Local energies for Rydberg atoms with blockade on a graph of six sites and eight bonds

The bonds ⟨ij⟩ are 1–2, 1–3, 2–4, 2–5, 3–5, 3–6, 4–6, 5–6. Each atom is 0 or 1 (excited, at energy δ), and bonded atoms are never both excited. Each allowed flip has amplitude −g. Enclose the lowest eigenvalue E₀ for
  (a) g = 1; δ = 4
  (b) g = 1; δ = −2
  (c) g = 2 on site 5 and 3 elsewhere; δ = −1 on sites 1, 4 and −6 elsewhere

Bounds are rounded outwards (lower ones down, upper ones up). Percentages come from the rounded numbers as printed.

(a) No off-diagonal element is positive, so by Perron–Frobenius some ground state is nonnegative and has every symmetry. Up to the site permutation (1 4)(3 6), the amplitudes (with their weights) are ψ₁ on 000000 (1), ψ₂ on 100000 (2), ψ₃ on 010000 (1), ψ₄ on 001000 (2), ψ₅ on 000010 (1), ψ₆ on 100100 (1), ψ₇ on 100010 (2), ψ₈ on 100001 (2), ψ₉ on 011000 (2), ψ₁₀ on 100110 (1). The weight w counts the configurations that share an amplitude. H is symmetric for the squared norm Σ wψ², and ⟨H⟩ = Σ wψ(Hψ)/Σ wψ². On the amplitudes, H acts as
  (Hψ)₁ = −2ψ₂ − ψ₃ − 2ψ₄ − ψ₅
  (Hψ)₂ = −ψ₁ + 4ψ₂ − ψ₆ − ψ₇ − ψ₈
  (Hψ)₃ = −ψ₁ + 4ψ₃ − 2ψ₉
  (Hψ)₄ = −ψ₁ + 4ψ₄ − ψ₈ − ψ₉
  (Hψ)₅ = −ψ₁ + 4ψ₅ − 2ψ₇
  (Hψ)₆ = −2ψ₂ + 8ψ₆ − ψ₁₀
  (Hψ)₇ = −ψ₂ − ψ₅ + 8ψ₇ − ψ₁₀
  (Hψ)₈ = −ψ₂ − ψ₄ + 8ψ₈
  (Hψ)₉ = −ψ₃ − ψ₄ + 8ψ₉
  (Hψ)₁₀ = −ψ₆ − 2ψ₇ + 12ψ₁₀
The row sums are −6, 0, 1, 1, 1, 5, 5, 6, 6, 9, so E₀ ≥ −6 (Gershgorin).

For any positive ψ, the lowest level is a weighted average of the entry-by-entry ratios Hψ/ψ, as the overlap of ψ with that nonnegative ground state shows. So the least ratio is a lower bound (Barta), while ⟨H⟩ is an upper bound. ψ = (3, 1, 1, 1, 1, 1, 1, 1, 1, 1) gives Hψ = (−6, −2, −1, −1, −1, 5, 5, 6, 6, 9), with ratios −2, −2, −1, −1, −1, 5, 5, 6, 6, 9. The least gives E₀ ≥ −2, and ⟨H⟩ = (−18 − 4 − 1 − 2 − 1 + 5 + 10 + 12 + 12 + 9)/(9 + 2 + 1 + 2 + 1 + 1 + 2 + 2 + 2 + 1) = 22/23 ≤ 0.9566.

ψ = (18, 4, 4, 4, 4, 1, 1, 1, 1, 1) gives Hψ = (−24, −5, −4, −4, −4, −1, −1, 0, 0, 9), with ratios of about −1.33, −1.25, −1, −1, −1, −1, −1, 0, 0, 9. The least gives E₀ ≥ −4/3 ≥ −1.3334, and ⟨H⟩ = (−432 − 40 − 16 − 32 − 16 − 1 − 2 + 9)/(324 + 32 + 16 + 32 + 16 + 1 + 2 + 2 + 2 + 1) = −265/214 ≤ −1.2383.

Hence −1.3334 ≤ E₀ ≤ −1.2383, a gap of 7.7% of the trial energy's depth below the best unsymmetrized configuration (at 0). Numerically (uncertified) E₀ ≈ −1.2628, so the lower bound has 74% of the slack.

(b) Now
  (Hψ)₁ = −2ψ₂ − ψ₃ − 2ψ₄ − ψ₅
  (Hψ)₂ = −ψ₁ − 2ψ₂ − ψ₆ − ψ₇ − ψ₈
  (Hψ)₃ = −ψ₁ − 2ψ₃ − 2ψ₉
  (Hψ)₄ = −ψ₁ − 2ψ₄ − ψ₈ − ψ₉
  (Hψ)₅ = −ψ₁ − 2ψ₅ − 2ψ₇
  (Hψ)₆ = −2ψ₂ − 4ψ₆ − ψ₁₀
  (Hψ)₇ = −ψ₂ − ψ₅ − 4ψ₇ − ψ₁₀
  (Hψ)₈ = −ψ₂ − ψ₄ − 4ψ₈
  (Hψ)₉ = −ψ₃ − ψ₄ − 4ψ₉
  (Hψ)₁₀ = −ψ₆ − 2ψ₇ − 6ψ₁₀
The row sums are −6, −6, −5, −5, −5, −7, −7, −6, −6, −9, so E₀ ≥ −9.

ψ = (2, 2, 1, 1, 2, 3, 3, 1, 1, 6) gives Hψ = (−9, −13, −6, −6, −12, −22, −22, −7, −6, −45), with ratios of about −4.5, −6.5, −6, −6, −6, −7.33, −7.33, −7, −6, −7.5. The least gives E₀ ≥ −15/2 = −7.5, and ⟨H⟩ = (−18 − 52 − 6 − 12 − 24 − 66 − 132 − 14 − 12 − 270)/(4 + 8 + 1 + 2 + 4 + 9 + 18 + 2 + 2 + 36) = −303/43 ≤ −7.0465.

ψ = (2, 3, 1, 1, 3, 6, 6, 2, 1, 14) gives Hψ = (−12, −22, −6, −7, −20, −44, −44, −12, −6, −102), with ratios of about −6, −7.33, −6, −7, −6.67, −7.33, −7.33, −6, −6, −7.29. The least gives E₀ ≥ −22/3 ≥ −7.3334, and ⟨H⟩ = (−24 − 132 − 6 − 14 − 60 − 264 − 528 − 48 − 12 − 1428)/(4 + 18 + 1 + 2 + 9 + 36 + 72 + 8 + 2 + 196) = −629/87 ≤ −7.2298.

Hence −7.3334 ≤ E₀ ≤ −7.2298, a gap of 8.4% of the trial energy's depth below the best unsymmetrized configuration (at −6). Numerically E₀ ≈ −7.2610, so the lower bound has 70% of the slack.

(c) Now
  (Hψ)₁ = −6ψ₂ − 3ψ₃ − 6ψ₄ − 2ψ₅
  (Hψ)₂ = −3ψ₁ − ψ₂ − 3ψ₆ − 2ψ₇ − 3ψ₈
  (Hψ)₃ = −3ψ₁ − 6ψ₃ − 6ψ₉
  (Hψ)₄ = −3ψ₁ − 6ψ₄ − 3ψ₈ − 3ψ₉
  (Hψ)₅ = −2ψ₁ − 6ψ₅ − 6ψ₇
  (Hψ)₆ = −6ψ₂ − 2ψ₆ − 2ψ₁₀
  (Hψ)₇ = −2ψ₂ − 3ψ₅ − 7ψ₇ − 3ψ₁₀
  (Hψ)₈ = −3ψ₂ − 3ψ₄ − 7ψ₈
  (Hψ)₉ = −3ψ₃ − 3ψ₄ − 12ψ₉
  (Hψ)₁₀ = −2ψ₆ − 6ψ₇ − 8ψ₁₀
The row sums are −17, −12, −15, −15, −14, −10, −15, −13, −18, −16, so E₀ ≥ −18.

ψ = (3, 2, 4, 3, 2, 2, 2, 2, 5, 2) gives Hψ = (−46, −27, −63, −48, −30, −20, −30, −29, −81, −32), with ratios of about −15.33, −13.5, −15.75, −16, −15, −10, −15, −14.5, −16.2, −16. The least gives E₀ ≥ −81/5 = −16.2, and ⟨H⟩ = (−138 − 108 − 252 − 288 − 60 − 40 − 120 − 116 − 810 − 64)/(9 + 8 + 16 + 18 + 4 + 4 + 8 + 8 + 50 + 4) = −1996/129 ≤ −15.4728.

ψ = (9, 4, 15, 10, 5, 3, 4, 5, 19, 4) gives Hψ = (−139, −63, −231, −159, −72, −38, −63, −77, −303, −62), with ratios of about −15.44, −15.75, −15.4, −15.9, −14.4, −12.67, −15.75, −15.4, −15.95, −15.5. The least gives E₀ ≥ −303/19 ≥ −15.9474, and ⟨H⟩ = (−1251 − 504 − 3465 − 3180 − 360 − 114 − 504 − 770 − 11514 − 248)/(81 + 32 + 225 + 200 + 25 + 9 + 32 + 50 + 722 + 16) ≤ −15.7399.

Hence −15.9474 ≤ E₀ ≤ −15.7399, a gap of 5.5% of the trial energy's depth below the best unsymmetrized configuration (at −12). Numerically E₀ ≈ −15.7630, so the lower bound has 89% of the slack.